A Coulomb centre in an anisotropic trap

(a) A particle in three dimensions has H = p₁² + p₂² + (9/4)p₃² − 2/r + y²/16 + z², with ħ = 1 and momenta p₁, p₂, p₃ along x, y, z. Enclose its lowest energy E₀.
(b) As in (a), with H = p₁² + p₂² + (9/4)p₃² − 2/r + y²/16 + 4z².

Bounds are rounded outwards (lower ones down, upper ones up). Gaps and percentages come from the rounded numbers as printed.

(a) Split the coefficient of pᵢ² as sᵢ² + tᵢ². Expanding Σ‖(sᵢ∂ᵢ + κxᵢ/r)ψ‖² ≥ 0 gives Σsᵢ²pᵢ² ≥ (κ/r)Σsᵢ(1 − xᵢ²/r²) − κ², and the last sum is at least that of the two smallest sᵢ, so κ can be set to cancel the Coulomb term. The rest of each kinetic term goes to the trap, as t²p² + w²x² ≥ tw.

All of the kinetic energy: s = (1, 1, 3/2) needs κ = 2/(1 + 1) = 1, so E₀ ≥ −1.

One share for all axes: s = (12/13, 12/13, 18/13) leaves t = (5/13, 5/13, 15/26), and needs κ = 2/(12/13 + 12/13) = 13/12, so E₀ ≥ −169/144 + 5/52 + 15/26 = −937/1872 > −0.501.

A share for each axis: s = (1, 24/25, 9/10) leaves t = (0, 7/25, 6/5), and needs κ = 2/(9/10 + 24/25) = 100/93, so E₀ ≥ −10000/8649 + 7/100 + 6/5 > 0.113.

A radial state sees the averages over the axes, (17/12)(−∇² + V) with V = r²/4 − 24/(17r); call the bracket's lowest level ε. Take ψ = (1 + 7r/4)φ with φ = e^(−7r/4), so that ψ′/φ = −49r/16. Averaging over the normalized φ², ⟨rⁿ⁺¹⟩/⟨rⁿ⟩ = 2(n + 3)/7, so ⟨1/r⟩ = 7/4, ⟨r⟩ = 6/7, ⟨r²⟩ = 48/49, ⟨r³⟩ = 480/343 and ⟨r⁴⟩ = 5760/2401. Then
  norm = ⟨49r²/16 + 7r/2 + 1⟩ = 3 + 3 + 1 = 7
  kinetic = ⟨2401r²/256⟩ = 147/16
  potential = ⟨49r⁴/64 + 7r³/8 + r²/4 − 147r/34 − 84/17 − 24/(17r)⟩ = 90/49 + 60/49 + 12/49 − 63/17 − 84/17 − 42/17 = −6507/833
and ε ≤ (147/16 − 6507/833)/7 = 18339/93296 < 0.197. Hence, from the unrounded value, E₀ ≤ (17/12)ε ≤ 6113/21952 < 0.279.

So 0.113 ≤ E₀ ≤ 0.279, a gap of 9.7% of the kinetic energy (1.72). Numerically (uncertified) E₀ ≈ 0.2321. On the same scale the lower bounds −1.000, −0.501 and 0.113 miss it by 72%, 43% and 6.9%, and the upper by 2.7%.

(b) All of the kinetic energy: s = (1, 1, 3/2) needs κ = 2/(1 + 1) = 1, so E₀ ≥ −1.

One share for all axes: s = (4/5, 4/5, 6/5) leaves t = (3/5, 3/5, 9/10), and needs κ = 2/(4/5 + 4/5) = 5/4, so E₀ ≥ −25/16 + 3/20 + 9/5 = 31/80 > 0.38.

A share for each axis: s = (1, 24/25, 9/10) leaves t = (0, 7/25, 6/5), and needs κ = 2/(9/10 + 24/25) = 100/93, so E₀ ≥ −10000/8649 + 7/100 + 12/5 > 1.31.

A radial state sees the averages over the axes, (17/12)(−∇² + V) with V = 65r²/68 − 24/(17r); call the bracket's lowest level ε. The state ψ = e^(−a²r²/2) has ⟨rⁿ⁺²⟩/⟨rⁿ⟩ = (n + 3)/(2a²) and ⟨r⟩ = 2/(√π·a), and kinetic energy 3a²/2. So ⟨−∇² + V⟩ = 3a²/2 + 195/(136a²) − 48a/(17√π), which has a minimum near a = 1.15, and a = 5/4 gives ε ≤ 75/32 + 78/85 − 60/(17√π) < 1.28. Hence, from the unrounded value, E₀ ≤ (17/12)ε ≤ 2957/640 − 5/√π < 1.80.

So 1.31 ≤ E₀ ≤ 1.80, a gap of 19% of the kinetic energy (2.61). Numerically (uncertified) E₀ ≈ 1.517. On the same scale the lower bounds −1.00, 0.38 and 1.31 miss it by 96%, 44% and 7.9%, and the upper by 11%.